A moment hierarchy for Cu₁₂Gd₆ as a cuboctahedron with capped squares

Sites 1, 3, 5, 10, 12, 18 are Gd³⁺ (s = 7/2); sites 2, 4, 6, 7, 8, 9, 11, 13…17 are Cu²⁺ (s = 1/2). H = Σ J Sᵢ·Sⱼ over 48 bonds (model values, cm⁻¹):
J = 30 on the path 13–14–…–17, 2–4, 2–6, 2–16, 2–17, 4–6, 4–8, 4–9, 6–7, 6–13, 7–8, 7–11, 7–13, 8–9, 8–11, 9–15, 9–16, 11–14, 11–15, 13–17, 14–17
J = −6 on the path 1–2–…–6, the path 9–10–…–13, 1–6, 1–13, 1–17, 3–9, 3–16, 5–7, 5–8, 7–12, 8–10, 10–15, 12–14, 14–18, 15–18, 16–18, 17–18
It has 1.1×10⁹ states and 48 site symmetries. Enclose its ground-state energy E₀.

Bounds, including those in the coupled state's steps, are rounded outwards (lower ones down, upper ones up). Gaps and percentages come from the printed bounds.

Luttinger–Tisza. As a matrix, J + diag(μ) ⪰ 0 for μ = 2.7 on {1,3,5,10,12,18} and 87.5 on {2,4,6,7,8,9,11,13…17}. Then H + ½Σ μSᵢ² is a sum of squares, and E₀ ≥ −½Σ μ s(s+1) = −½(6×2.7×15.75 + 12×87.5×0.75) ≥ −521.33. With s² instead, unentangled states have ⟨H⟩ ≥ −230.48.

Or split H into solvable pieces and their symmetry images, and add up the minima. S(A) sums the spins on the sites A:
  15 S(2,4,6)² ≥ 15×(1/2)×(3/2) = 11.25 [8 images]
  −6 S₁·S₂ ≥ −6×(7/2)×(1/2) = −10.5 [24 images]
Subtract the squares' s(s+1) terms, 360×0.75 = 270. So E₀ ≥ 8×11.25 − 24×10.5 − 270 = −432. Luttinger–Tisza's optimum would make 15 S(2,4,6)² ≈ 0, below its minimum.

From above, couple spins of sizes a and b to c (a ⊗ b → c), step by step. In a coupled state Sᵢ acts as gᵢS(A) (projection theorem), with g = 1 at first. Joining A to B adds the energy K times the product S(A)·S(B), where K = Σ J gᵢgⱼ over the bonds between them:
  Align S(1,4,5,7,14,16) to 9: g = 1/18 for s = 1/2 and 7/18 for s = 7/2, inner bonds −2×6×1.75 = −21.
  Align S(2,13) to 1: g = 1/2.
  Align S(6,17) to 1: g = 1/2.
  Align S(8,15) to 1: g = 1/2.
  Align S(9,11) to 1: g = 1/2.
  Align S(12,18) to 7: g = 1/2.
  S(8,15) with S(9,11), 1 ⊗ 1 → 1: product (2 − 2 − 2)/2 = −1, K = 4×30×(1/2)×(1/2) = 30, energy −30; g scales by 1/2 and 1/2.
  S(1,4,5,7,14,16) with S(8,9,11,15), 9 ⊗ 1 → 8: product (72 − 90 − 2)/2 = −10, K = 8×30×(1/18)×(1/4) − 6×(1/4)×(7/18) = 2.75, energy −27.5; g scales by (90 − 10)/72 = 10/9 and −1/9.
  S(2,13) with S(6,17), 1 ⊗ 1 → 0: product (0 − 2 − 2)/2 = −2, K = 4×30×(1/2)×(1/2) = 30, energy −60.
  S(1,4,5,7,8,9,11,14,15,16) with S(12,18), 8 ⊗ 7 → 15: product (240 − 72 − 56)/2 = 56, K = −4×6×(5/81)×(1/2) − 2×6×(−1/36)×(1/2) = −31/54, energy −868/27; g scales by (72 + 56)/240 = 8/15 and 7/15.
  S(1,4,5,7,8,9,11,12,14,15,16,18) with S₁₀, 15 ⊗ 7/2 → 23/2: product (143.75 − 240 − 15.75)/2 = −56, K = −4×6×(−2/135) = 16/45, energy −896/45; g scales by (240 − 56)/143.75 = 32/25 and −7/25.
  S(1,4,5,7…12,14,15,16,18) with S₃, 23/2 ⊗ 7/2 → 15: product (240 − 143.75 − 15.75)/2 = 40.25, K = −2×6×(256/6075) − 6×(−64/3375) < −0.39190, energy < −15.773.
So E₀ ≤ −21 − 30 − 27.5 − 60 − 868/27 − 896/45 − 15.773 < −206.33, with S = 15 carried by S(1,3,4,5,7…12,14,15,16,18).

Matrix-product states of spin 1 keeping 10, 30, 100 and 300 multiplets (16 s) certify E₀ ≤ −232.39, −244.89, −250.05 and −251.27. From below, minimize ⟨H⟩ over moments that obey ⟨O†O⟩ ≥ 0 for O in a growing span of operators, and two commutator conditions that any ground state meets. Quadratics are Sᵢ·Sⱼ, Sᵢ×Sⱼ and the symmetric traceless tensors SᵢᵃSⱼᵇ (also with i = j). Gaps are relative to the best trial energy, −251.27:
  the identity and the 18 spins, which is Luttinger–Tisza with the best μ (9 moments, <0.1 s): E₀ ≥ −517.46, gap 106%
  + quadratics on the 48 bonds (98 moments, 0.1 s): E₀ ≥ −281.28, gap 12%
  + quadratics on 120 pairs within distance 2 (276 moments, 0.4 s): E₀ ≥ −271.21, gap 7.9%
  + quadratics on all 153 pairs (287 moments, 0.4 s): E₀ ≥ −268.39, gap 6.8%
  + ⟨[H, Sᵢ·Sⱼ×Sₖ]⟩ = 0 (287 moments, 0.3 s): E₀ ≥ −267.36, gap 6.4%
  + ⟨[O†, [H, O]]⟩ ≥ 0 (287 moments, 1 s): E₀ ≥ −263.42, gap 4.8%
  + Sᵢ(Sⱼ·Sₖ) and Sᵢ·Sⱼ×Sₖ on connected sites (2389 moments, 12 s): E₀ ≥ −254.03, gap 1.1%
So −14.113 ≤ E₀/18 ≤ −13.959. Entanglement gains at least −230.48 + 251.27 = 20.79 cm⁻¹, and the enclosure's width, 2.76, is 13% of that.

The quadratics gain 249.07 in reaching −268.39. That bound falls to −271.76 (1% of the gain lost) without Sᵢ·Sⱼ, falls to −272.76 (2% of the gain lost) without Sᵢ×Sⱼ and falls to −268.84 (under 1% of the gain lost) without the tensors.

Uncertified mean ⟨Sᵢ·Sⱼ⟩ in the last relaxation (trial state in brackets), for 147 of the 153 pairs:
  distance 1: 0.79 (0.79) on 24 pairs like 1–2, −0.19 (−0.19) on 24 pairs like 2–4
  distance 2: −6.41 (−6.81) on 12 pairs like 1–3, −1.62 (−1.68) on 24 pairs like 1–4, −0.10 (−0.11) on 24 pairs like 2–7, 0.22 (0.22) on 12 pairs like 2–9
  distance 3: 0.76 (0.79) on 24 pairs like 1–8
  distance 4: 12.07 (12.21) on 3 pairs like 1–10
The pieces' gap of 72% arises as the trial state's unrounded correlations give 15 S(2,4,6)² ≈ 16.6 against 11.25 and −6 S₁·S₂ ≈ −4.8 against −10.5.

With ⟨H⟩ at most the trial energy, quadratics and commutators certify that in any ground state ⟨Sᵢ·Sⱼ⟩, averaged over the 24 pairs like 1–2, is in [0.61, 0.98], out of [−2.25, 1.75]. Likewise S(S+1) ≤ 395.2, so the total spin is at most 19.